Is there a gap in a qubit chain with the moves 001 ↔ 100 and 011 ↔ 110?

Each site of an infinite chain has the states |0⟩, |1⟩, and H = Σhᵢ, where hᵢ acts on 3 consecutive sites as 2P₁ + P₂ + 2P₃, with orthogonal projectors on
P₁: 2|001⟩ − 3|100⟩
P₂: |011⟩ − 2|110⟩
P₃: the span of |010⟩, |101⟩, |111⟩
Bound Δ, the infimum of the positive spectrum over all finite defects and domain walls between zero-energy states.

All bounds are rounded outwards (lower ones down, upper ones up). The percentage width comes from the printed bounds, as does the percentage after “at least”, which is rounded down.

The moves conserve the count N(1). Up to period 3, the repeating pattern on which no term acts is 0.

Upper bounds. H maps a finite defect in such patterns only to other shapes and positions of it, and any positive level among these is at least Δ (z is the Bloch phase per step, tried at ±1). A search of hundreds of defects for low levels gave these examples:
- …000 1 000… only hops, in steps of 2. On it 13H = 52 − 12z − 12z⁻¹. At z = 1 this is 28/13.
- …000 11 000… reaches more than 1000 shapes. Keeping 3, 10, 40, 200, 1000 of them, always adding the narrowest neighbour (widths up to 6, 20, 80, 400, 2000), and minimizing ⟨H²⟩/⟨H⟩, which ignores zero modes, gives Δ ≤ 1.632, 1.613, 1.613, 1.613, 1.613, the last at z = 1.

On 4 sites, h₁+h₂ splits the strings on which it acts into connected classes:
0001 0100: [[8,−12], [−12,44]]/13, characteristic polynomial 13x² − 52x + 16, eigenvalues (26 − 6√13)/13, (26 + 6√13)/13
0010 1000: [[34,−12], [−12,18]]/13, characteristic polynomial 13x² − 52x + 36, eigenvalues (26 − 4√13)/13, (26 + 4√13)/13
0011 0110 1001 1100: [[53,−26,−60,0], [−26,65,0,−26], [−60,0,130,−60], [0,−26,−60,142]]/65, characteristic polynomial 4225x⁴ − 25350x³ + 45449x² − 25196x + 196, eigenvalues 0.00789, 1.12, 1.62, 3.26
0101 (and 2 more with this spectrum): 4
0111 1101 (and 1 more with this spectrum): [[11,−2], [−2,14]]/5, eigenvalues 2, 3

On 5 sites, h₁+h₂+h₃ has these classes:
00001 00100 10000: [[8,−12,0], [−12,52,−12], [0,−12,18]]/13, characteristic polynomial 169x³ − 1014x² + 1208x − 288, eigenvalues 0.320, 1.19, 4.49
00010 01000: [[34,−12], [−12,44]]/13, eigenvalues 2, 4
00011 00110 01001 01100 10010 11000: [[53,−26,−60,0,0,0], [−26,105,0,−26,−60,0], [−60,0,260,−60,0,0], [0,−26,−60,155,0,−26], [0,−60,0,0,260,−60], [0,0,0,−26,−60,142]]/65, eigenvalues 0.320, 1.20, 1.92, 2.28, …
00101 10001 10100: [[60,−12,0], [−12,26,−12], [0,−12,70]]/13, characteristic polynomial 169x³ − 2028x² + 7292x − 6960, eigenvalues 1.51, 4.81, 5.68
00111 01101 10011 10110 11001 11100: [[183,−26,−60,0,0,0], [−26,195,0,0,−26,0], [−60,0,143,−26,−60,0], [0,0,−26,195,0,−26], [0,−26,−60,0,182,−60], [0,0,0,−26,−60,272]]/65, eigenvalues 0.973, 2.52, 2.77, 3.08, …
01010 (and 2 more with this spectrum): 6
01011 01110 11010 (and 1 more with this spectrum): [[21,−2,0], [−2,15,−2], [0,−2,24]]/5, characteristic polynomial 25x³ − 300x² + 1171x − 1476, eigenvalues 2.81, 4.30, 4.90
10111 11101: [[21,−2], [−2,24]]/5, eigenvalues 4, 5

A short certificate, checked exactly, is M = 0.65{h₁,h₂} + 0.24{h₂,h₃} + 0.11{h₃,h₄} + 0.55{h₁,h₃} + 0.45{h₂,h₄} + {h₁,h₄} + ΣᵢΣ_P aᵢ(P) g(P) Pᵢ ≥ 0, where h = Σg(P) P:
projector | g | a₁, a₂, a₃, a₄ | g − Σa
P₁ | 2 | 0.6, −0.33, 0.76, 0.24 | 0.73
P₂ | 1 | −0.18, 0.35, −0.72, 0.82 | 0.73
P₃ | 2 | −0.8, 1.1, 0.55, 0.42 | 0.73
The anticommutators have total weight 1 at each distance up to 3, as in H², and farther terms commute and have products ≥ 0. So the translates of M add up to at most H² − 0.73H, and Δ ≥ 0.73.

Lower bounds. Let εₘ be the least nonzero level of m consecutive terms with open ends. Terms more than 2 apart commute, so their products are ≥ 0, and ‖h‖ ≤ 2. Squaring the block and adding its translates, as Knabe did, then gives Δ ≥ (mεₘ − 2² × 2)/(m − 2), which no length below makes positive. More flexibly, a semidefinite program makes Σᵢⱼhᵢhⱼ/(m − |i − j|) − γΣhᵢ/m + Y⊗1 − 1⊗Y ≥ 0 on the block, where Y acts on the excited states of m − 1 terms, within each class of strings that they connect. Over all translates Y cancels and only distant products are missing, so H² ≥ γH and Δ ≥ γ.
m | largest matrix | εₘ ≥ | in the class of | unknowns in Y | γ | seconds
3 | 6 | 0.3195 | 00001 | 25 | fails (≈ −0.082) | 0.04
4 | 9 | 0.3448 | 000011 | 75 | 1.22 | 0.1
5 | 18 | 0.3600 | 0000001 | 231 | 1.43 | 0.2
6 | 36 | 0.3634 | 00000001 | 763 | 1.554 | 0.5
7 | 60 | 0.3633 | 000000001 | 2577 | 1.592 | 5
8 | 100 | 0.3636 | 0000000001 | – | not run | 0.09
9 | 200 | 0.3636 | 00000000001 | – | not run | 0.3

What mattered at m = 6. Each version of that inequality is limited by a worst block state (uncertified), whose products at distance 0, 1, … add up to about the best γ, in units of its energy. With Y = 0 it has <1, <1, 2, 5, 38, 55% of its energy on successive terms, whereas Y forces equal shares.
version | % of its energy in the leading parts of h | products by distance | γ
Y = 0 | P₁: 60, P₃: 40 | 2.000, −1.570, −0.486, ≈0, ≈0, ≈0 | none
no products beyond distance 2 | P₃: 46, P₁: 43, P₂: 11 | 1.888, −0.370, −1.184 | 0.334
full | P₁: 59, P₃: 30, P₂: 11 | 1.893, 0.040, −1.249, 0.595, 0.227, 0.048 | 1.554

So 1.592 ≤ Δ ≤ 1.613, a width of 1.3% of the upper bound. The level ε₉ ≤ 0.3637, with ≈0, ≈0, ≈0, <1, <1, 3, 4, 38, 55% of its energy on successive terms, lies at least 77% below Δ: the ends put it inside the bulk gap.